A lower bound from overlapping impurity models for an acyclic C₁₂H₁₄ non-Kekulé diradical in the Hubbard model

The molecule is C₁₂H₁₄, with the SMILES [CH2]C=C(C(=C)C=C)C(=C)C([CH2])=C. Its 12 carbons, numbered in that order, have one π orbital each, and the 11 bonds are 1–2–3–4–5, 6–7, 8–9, 10–11, 3–8, 4–6, 8–10 and 10–12. The Hamiltonian is H = −t Σ hᵢⱼ + U Σ nᵢ↑nᵢ↓, where hᵢⱼ = Σσ (c†ᵢσ cⱼσ + h.c.) hops along a bond. Here t = 1 and U = 1, so energies are in units of t.

We bound E₀, the lowest energy of this finite lattice model with 12 π electrons, by writing H as small impurity models plus free electrons.

Bounds are rounded outwards (lower ones down, upper ones up, after a tiny safety margin that can shift even round values). Gaps and their percentages come from the printed numbers.

The Hückel levels are ±2.259, ±1.750, ±1.305, ±0.841, ±0.652 and 0 (twice), so 12 free electrons leave an open shell, with two in the two orbitals at 0. The best determinant found, which breaks spin symmetry with |n↑ − n↓| up to 0.58, gives −10.841 and a Lanczos vector of spin 0 over 853,776 determinants gives E₀ ≤ −11.067. The difference, 0.226, serves as the correlation energy.

Let P be the spin-summed density matrix of free electrons at a temperature τ. For τ = 0.2, the best of seven tried for single atoms, the chemical potential is 0.00 and the occupations, each rounded from its full value, are over 1.99 (×3), 1.97, 1.93, 1.00 (×2), 0.07, 0.03 and under 0.01 (×3). In P, atom i is tied to just one other orbital, its bath fᵢ ∝ Σ Pᵢⱼcⱼ over j ≠ i. Since n↑n↓ = 0.5(n − 1)² + 0.5(n − 1), we take from H, for each atom, the two-orbital piece 0.5(nᵢ − 1)² − vΣσ(c†ᵢσfᵢσ + h.c.), with fᵢ normalized. What remains has no interaction, and the lowest energies of all the parts add up to a lower bound, although the fᵢ overlap. A piece's lowest energy is 0.25 − √(0.0625 + 4v²). Below, fᵢ is row i of 100P, rounded and without its smallest entries, for the first of the equivalent atoms; v is tuned; and the slack is the piece's mean in the symmetry-averaged trial state less its bound.

atoms | fᵢ ∝ | v | energy ≥ | slack
1 | 81c₂ − 15c₈ − 14c₄ + 9c₇ + 6c₁₁ + 6c₁₂ | 0.19 | −0.2049 | 0.064
2 | 81c₁ + 52c₃ − 15c₉ − 14c₅ − 6c₆ − 4c₁₀ | 0.78 | −1.3300 | 0.015
3 | 52c₂ + 48c₈ + 46c₄ − 14c₇ − 10c₁₁ − 10c₁₂ | 0.21 | −0.2388 | 0.086
4 | 73c₅ + 46c₃ + 42c₆ − 14c₁ − 13c₉ − 4c₁₀ | 0.54 | −0.8586 | 0.018
5 | 73c₄ − 31c₇ − 14c₂ − 13c₈ + 5c₁₁ + 5c₁₂ | 0.18 | −0.1883 | 0.064
6 | 88c₇ + 42c₄ − 6c₂ − 5c₈ | 0.47 | −0.7227 | 0.010
7 | 88c₆ − 31c₅ − 14c₃ + 9c₁ + 8c₉ | 0.3 | −0.4001 | 0.012
8 | 76c₉ + 48c₃ + 36c₁₀ − 15c₁ − 13c₅ − 5c₆ | 0.7 | −1.1722 | 0.018
9 | 76c₈ − 20c₁₁ − 20c₁₂ − 15c₂ − 13c₄ + 8c₇ | 0.19 | −0.2049 | 0.063
10 | 66c₁₁ + 66c₁₂ + 36c₈ − 4c₂ − 4c₄ | 1.03 | −1.8252 | 0.025
11, 12 | 66c₁₀ − 20c₉ − 10c₃ + 6c₁ + 5c₅ | 0.12 | −0.0966 | 0.073

The 12 pieces add up to at least −7.3389. H's one-body matrix less theirs has eigenvalues e = ±1.269, ±0.583, ±0.287, ±0.013, ±0.002 and 0 (twice), and the remainder is Σ e(n − 1) over those orbitals. With 12 electrons Σ e(n − 1) is at least −4.308, so E₀ ≥ −4.308 − 7.3389 = −11.6469. The 12 pieces' slacks add up to 0.521, which is 90% of the 0.5799 between this and the upper bound.

With P unrounded, τ sets how far the baths reach. A piece can also be a bond with its baths (orthogonalized to it and each other), any one-body terms and tuned shares of U. Each bound is found and verified in about 0.2 s for atoms and 1.1 s for bonds, and gaps are shares of the correlation energy.

τ | neighbours' share of Σ Pᵢⱼ², i ≠ j | E₀ ≥ from 12 atoms | gap | E₀ ≥ from 11 bonds | gap
0.1 | 91% | −11.646 | 256% | −11.218 | 67%
0.2 | 92% | −11.642 | 254% | −11.218 | 67%
0.3 | 94% | −11.661 | 263% | −11.219 | 67%
0.5 | 97% | −11.762 | 308% | −11.249 | 81%
0.7 | 99% | −11.863 | 352% | −11.278 | 93%
1 | 99% | −11.957 | 394% | −11.307 | 106%
2 | 99.9% | −12.062 | 440% | −11.348 | 124%

At τ = 0.1, the 14 connected triples with their baths (up to six orbitals, 34 s) give E₀ ≥ −11.109, a gap of 19%. Without baths, the bounds and gaps are −13.614 (1127%) for atoms, −12.604 (680%) for bonds, −11.863 (352%) for triples and −11.422 (157%) for connected sets of four. At best, −11.109 ≤ E₀ ≤ −11.067. At other U, the best of those temperatures give:

U | best determinant | E₀ ≤ | τ | E₀ ≥ from atoms | gap | τ | E₀ ≥ from bonds | gap
0.5 | −12.215 | −12.274 | 0.1 | −12.579 | 517% | 0.1 | −12.345 | 120%
2 | −8.291 | −9.031 | 0.3 | −10.092 | 143% | 0.5 | −9.328 | 40%
4 | −5.077 | −6.231 | 1 | −7.804 | 136% | 1 | −6.638 | 35%
8 | −2.695 | −3.584 | 2 | −4.977 | 157% | 2 | −3.921 | 38%